Ising ring of five spins with a uniform cavity mode

With Pauli matrices X, Y, Z, and no cut-off on the quanta, whose energy is the unit,
H = h + a†a + gV(a + a†), g = 0.2,
h = X₁ + X₂ + X₃ + X₄ + X₅ + 0.5(Z₁Z₂ + Z₁Z₅ + Z₂Z₃ + Z₃Z₄ + Z₄Z₅),
V = Z₁ + Z₂ + Z₃ + Z₄ + Z₅.
Enclose the lowest energy E.

Bounds, which may include a small safety margin, are rounded outwards (lower ones down, upper ones up). Gaps come from the printed numbers.

h has the lowest level −5.3099. With |A|² = A†A, dropping |a + gV|² leaves h − 0.04V² ≥ −5.442, where
V² = 5 + 2(Z₁Z₂ + Z₁Z₃ + Z₁Z₄ + Z₁Z₅ + Z₂Z₃ + Z₂Z₄ + Z₂Z₅ + Z₃Z₄ + Z₃Z₅ + Z₄Z₅).
The bound ignores the commutators
C = [h, V] = −2i(Y₁ + Y₂ + Y₃ + Y₄ + Y₅),
D = [V, C] = −4(X₁ + X₂ + X₃ + X₄ + X₅),
C†C = 20 + 8(Y₁Y₂ + Y₁Y₃ + Y₁Y₄ + Y₁Y₅ + Y₂Y₃ + Y₂Y₄ + Y₂Y₅ + Y₃Y₄ + Y₃Y₅ + Y₄Y₅).

Eigenstates have ⟨[H, Va]⟩ = ⟨(C − V)a − gV²⟩ = 0. Adding cg times this and its adjoint turns the square into |a + g(1 − c)V − gcC|², and leaves h − g²[(1 + c²)V² − c(1 − c)D + c²C†C]. Its lowest level, a lower bound on E for any c, is at least −5.386 at c = 0.1, −5.372 at 0.15, −5.369 at 0.2, −5.375 at 0.25 and −5.392 at 0.3 (near the best of eleven values tried, 20 ms in all). For c = 0.2 the operator is
h − 0.0416V² + 0.0064D − 0.0016C†C = −0.24 + 0.9744(X₁ + X₂ + X₃ + X₄ + X₅) − 0.0128(Y₁Y₂ + Y₁Y₃ + Y₁Y₄ + Y₁Y₅ + Y₂Y₃ + Y₂Y₄ + Y₂Y₅ + Y₃Y₄ + Y₃Y₅ + Y₄Y₅) + 0.4168(Z₁Z₂ + Z₁Z₅ + Z₂Z₃ + Z₃Z₄ + Z₄Z₅) − 0.0832(Z₁Z₃ + Z₁Z₄ + Z₂Z₄ + Z₂Z₅ + Z₃Z₅).

The adiabatic bound works with the coordinate q = (a + a†)/2 instead. The zero-point energy of an oscillator of frequency κ gives a†a ≥ (1 − κ²)q² − (1 − κ)/2, and what is left can be minimized at each q. The lowest level of h + 0.4qV is concave in q, so it lies above its chords, and its slope is at most 2 in size. At q = 0, ±0.2, …, ±1.2 it is at least −5.31, −5.317, −5.337, −5.371, −5.418, −5.479, −5.554. With κ = 0.7 the worst piece is −5.31 − 0.035q + 0.51q² − 0.15, at q ≈ 0.034, so E ≥ −5.461. A finer and wider grid gives −5.361 at κ = 0.9, and a coherent state at q = 0 gives E ≤ −5.309.

Ritz gives −5.3415 with 1 quantum, −5.343114 with 2 and −5.3432079 with 4. From below, E ≥ x if every 32×32 pivot Fₙ = h + n − x − (n + 1)g²VFₙ₊₁⁻¹V is positive, where a completed square shows Fₙ ≥ n/2 for large n. With that and Ritz at 16 quanta, E is in [−5.3432082, −5.3432081] (60 ms). Relative to the shift from h's level (≈ 0.0333) the gaps are 297% (square), 77% (commutator) and 53% (adiabatic).

uncertified means | h | V² | D | C†C
lowest level at c = 0 | −5.30 | 3.47 | 19.02 | 26.12
at c = 0.2 | −5.31 | 3.36 | 18.95 | 26.77
Ritz state, with ⟨a†a⟩ ≈ 0.010 | −5.28 | 3.28 | 18.79 | 28.01

As g varies, with the lower bounds on the left:
g | square | commutator (c) | adiabatic (κ) | E | coherent state
0.05 | −5.318 | −5.314 (0.2) | −5.314 (0.993) | [−5.312, −5.311] | −5.309
0.1 | −5.342 | −5.324 (0.2) | −5.325 (0.97) | [−5.318, −5.317] | −5.309
0.15 | −5.383 | −5.342 (0.2) | −5.335 (0.95) | [−5.329, −5.328] | −5.309
0.2 | −5.442 | −5.369 (0.2) | −5.361 (0.9) | [−5.344, −5.343] | −5.309
0.3 | −5.629 | −5.452 (0.2) | −5.436 (0.75) | [−5.392, −5.391] | −5.309
0.4 | −5.951 | −5.605 (0.2) | −5.536 (0.55) | [−5.479, −5.478] | −5.309